Lehmann's bounds on four ¹A₁′ levels of H₇⁵⁺ (pentagonal bipyramid, R = 3 bohr)

Two electrons move in the continuum around fixed nuclei: H(1) and H(2) are the poles of a pentagonal bipyramid with every edge R, and H(3), H(4), H(5), H(6) and H(7) go round its equator, where R = 3. In atomic units Ĥ = h₁ + h₂ + 1/r₁₂, with h = −∇²/2 − 1/r_H(1) − 1/r_H(2) − 1/r_H(3) − 1/r_H(4) − 1/r_H(5) − 1/r_H(6) − 1/r_H(7). Energies omit the nuclear repulsion, 15·1/3 + 1/3.154 + 5·1/4.854 ≈ 6.347. The point group is D5h, with H(1) at (0, 0, 1.58) and H(3) at (2.55, 0, 0) and the others placed by symmetry. In the sector ¹A₁′ (totally symmetric), the levels are E₀ ≤ E₁ ≤ …, with each multiplet counted once. Enclose the lowest few together.

Energy bounds are rounded outwards (lower ones and ρ down, upper ones up), and certified gaps are rounded up. Heights above E₀ and their percentages come from the printed bounds.

The states of h below −1.02 are counted by the eigenvalues above 1 of its Birman–Schwinger kernel. Expanding that in 1428 Sturmians, with a bound on the rest, shows that eigenvalue number 29 is at most 0.976, so there are only 28: 5×a₁′ + 4×e₁′ + 3×a₂″ + 3×e₂′ + 2×e₁″ + e₂″. Gaussian orbitals |i⟩ approximate those, and e₁′ + e₂′ + a₂″ more allow for correlation. Bounds on their residuals prove h ≥ Σ eᵢ|i⟩⟨i| − 1.02(1 − P), where P projects on all 33. These are the main ones used below, with their radius about the centre of charge, their mean inverse distance from each kind of centre (which shows where they sit) and their e:

orbital | √⟨r²⟩ | ⟨1/r_H(1)⟩ | ⟨1/r_H(3)⟩ | e
1a₁′ | 1.85 | 0.60 | 0.39 | −2.7497
1e₁′ | 2.47 | 0.39 | 0.44 | −2.3383
1a₂″ | 2.04 | 0.77 | 0.33 | −2.3359
2a₁′ | 2.60 | 0.53 | 0.42 | −2.0813
1e₂′ | 2.8 | 0.34 | 0.47 | −2.0216
3a₁′ | 2.8 | 0.47 | 0.31 | −1.6776

Without repulsion a configuration has its bare energy, the sum of its e. A state with an electron outside P is only known to lie above −2.7497 − 1.02 = −3.7697, a ceiling on every bound from these orbitals. Bazley's projection restores part of the repulsion: by Cauchy–Schwarz, 1/r₁₂ is at least the operator that is (Q r₁₂ Q)⁻¹ on a set Q of configurations and 0 elsewhere, so that replacement lowers every level.

Alone in Q, a configuration is lifted by 1/⟨r₁₂⟩, which is less than its true ⟨1/r₁₂⟩, while the others stay at their bare energies. The lowest few are:

sector | configuration | bare | ⟨r₁₂⟩ | bare + 1/⟨r₁₂⟩ | ⟨1/r₁₂⟩
¹A₁′ | (1a₁′)² | −2.7497 − 2.7497 = −5.4994 | 2.415 | −5.09 | 0.527
¹A₁′ | 1a₁′ 2a₁′ | −2.7497 − 2.0813 = −4.8310 | 2.893 | −4.49 | 0.479
¹A₁′ | (1e₁′)² | −2.3383 − 2.3383 = −4.6766 | 3.114 | −4.36 | 0.476
¹A₁′ | (1a₂″)² | −2.3359 − 2.3359 = −4.6718 | 2.594 | −4.29 | 0.552
¹A₁′ | 1a₁′ 3a₁′ | −2.7497 − 1.6776 = −4.4273 | 3.038 | −4.10 | 0.469
¹A₁′ | (2a₁′)² | −2.0813 − 2.0813 = −4.1626 | 3.408 | −3.87 | 0.387
¹A₁′ | (1e₂′)² | −2.0216 − 2.0216 = −4.0432 | 3.138 | −3.72 | 0.482

That projection supplies a ρ ≤ Eₙ. Take the lowest n Ritz functions ψ of K correlated Gaussians, with upper bounds λ and residuals r = (Ĥ − λ)ψ. If their matrix of (Ĥ − x)(Ĥ − ρ) has k negative eigenvalues, then at least k levels lie between x and ρ, so Eₙ₋ₖ > x. That is Lehmann's bound. Even with half its kinetic energy, h is certified to stay above −3.6. So with T the electrons' kinetic energy and any s > 0, Ĥ + c ≥ (T + s)/2 for c = 7.2 + s/2. Dividing the product by Ĥ + c gives a weighted bound, in which (ρ + c)μ takes the place of ‖r‖² when x is near λ, for a certified μ ≥ 2⟨r|(T + s)⁻¹|r⟩. For comparison, "one by one" estimates the gap from applying that to single functions from the top down, each taking as its ρ the better of the result for the level above and Bazley's bound on it.

¹A₁′ has 5·6/2 (a₁′⊗a₁′) + 5·6/2 (e₁′⊗e₁′) + 4·5/2 (a₂″⊗a₂″) + 4·5/2 (e₂′⊗e₂′) + 2·3/2 (e₁″⊗e₁″) + 1·2/2 (e₂″⊗e₂″) = 54 configurations. With Q made from the lowest orbitals:

orbitals | size of Q | E₀ ≥ | E₁ ≥ | E₂ ≥ | E₃ ≥ | E₄ ≥
1 | 1 | −5.0853 | −4.8310 | −4.6766 | −4.6718 | −4.4273
3 | 2 | −5.0760 | −4.8310 | −4.6718 | −4.4273 | −4.3346
4 | 3 | −5.0691 | −4.8310 | −4.4273 | −4.3411 | −4.2583
5 | 5 | −5.0643 | −4.4977 | −4.4273 | −4.2879 | −4.2117
8 | 9 | −5.0540 | −4.4950 | −4.2742 | −4.2133 | −4.0504
14 | 14 | −5.0510 | −4.4906 | −4.2657 | −4.2102 | −4.0488
20 | 23 | −5.0502 | −4.4896 | −4.2617 | −4.1975 | −4.0420
28 | 41 | −5.0481 | −4.4855 | −4.2577 | −4.1899 | −4.0319
30 | 46 | −5.0471 | −4.4842 | −4.2574 | −4.1887 | −4.0315
33 | 54 | −5.0468 | −4.4839 | −4.2561 | −4.1853 | −4.0311

Take n = 4, ρ = −4.032, s = 1 and c = 7.7. In brackets is each Ritz value's gap to its weighted lower bound, with both rounded outwards:

K | λ₀ | λ₁ | λ₂ | λ₃ | seconds
4 | −4.967 (no bound) | −4.356 (no bound) | −4.131 (no bound) | −4.026 (no bound) | 0.5
8 | −5.004 (0.948) | −4.445 (0.815) | −4.206 (0.892) | −4.104 (0.726) | 1.2
16 | −5.029 (0.070) | −4.465 (0.523) | −4.227 (0.385) | −4.134 (0.421) | 3.5
32 | −5.035 (0.016) | −4.472 (0.045) | −4.235 (0.099) | −4.148 (0.167) | 12
64 | −5.0366 (0.0027) | −4.4742 (0.0079) | −4.237 (0.026) | −4.151 (0.038) | 49
128 | −5.03689 (0.00042) | −4.4745 (0.0015) | −4.2381 (0.0037) | −4.1515 (0.0066) | 200

At K = 128, the certified gaps compare with the estimates from the matrix's diagonal alone:

level | ‖r‖²/(ρ − λ) | unweighted gap | μ(ρ + c)/(ρ − λ) | weighted gap | one by one
E₀ | 0.0472/1.00489 ≈ 0.047 | 0.048 | 0.000114·3.668/1.00489 ≈ 0.00042 | 0.00042 | 0.00066
E₁ | 0.0663/0.4425 ≈ 0.15 | 0.20 | 0.000165·3.668/0.4425 ≈ 0.0014 | 0.0015 | 0.0025
E₂ | 0.0559/0.2061 ≈ 0.27 | 0.39 | 0.000205·3.668/0.2061 ≈ 0.0036 | 0.0037 | 0.0091
E₃ | 0.0606/0.1195 ≈ 0.51 | 0.35 | 0.000212·3.668/0.1195 ≈ 0.0065 | 0.0066 | 0.0065

level | leading configurations (uncertified) | best enclosure | height above E₀
E₀ | (1a₁′)² 94% | [−5.03731, −5.03689] | —
E₁ | 1a₁′ 2a₁′ 68%, (1a₂″)² 14% | [−4.4760, −4.4745] | [0.56089, 0.56281] (±0.17%)
E₂ | (1e₁′)² 71%, (1a₂″)² 9% | [−4.2418, −4.2381] | [0.79509, 0.79921] (±0.26%)
E₃ | (1a₂″)² 57%, 1a₁′ 2a₁′ 16% | [−4.1581, −4.1515] | [0.87879, 0.88581] (±0.40%)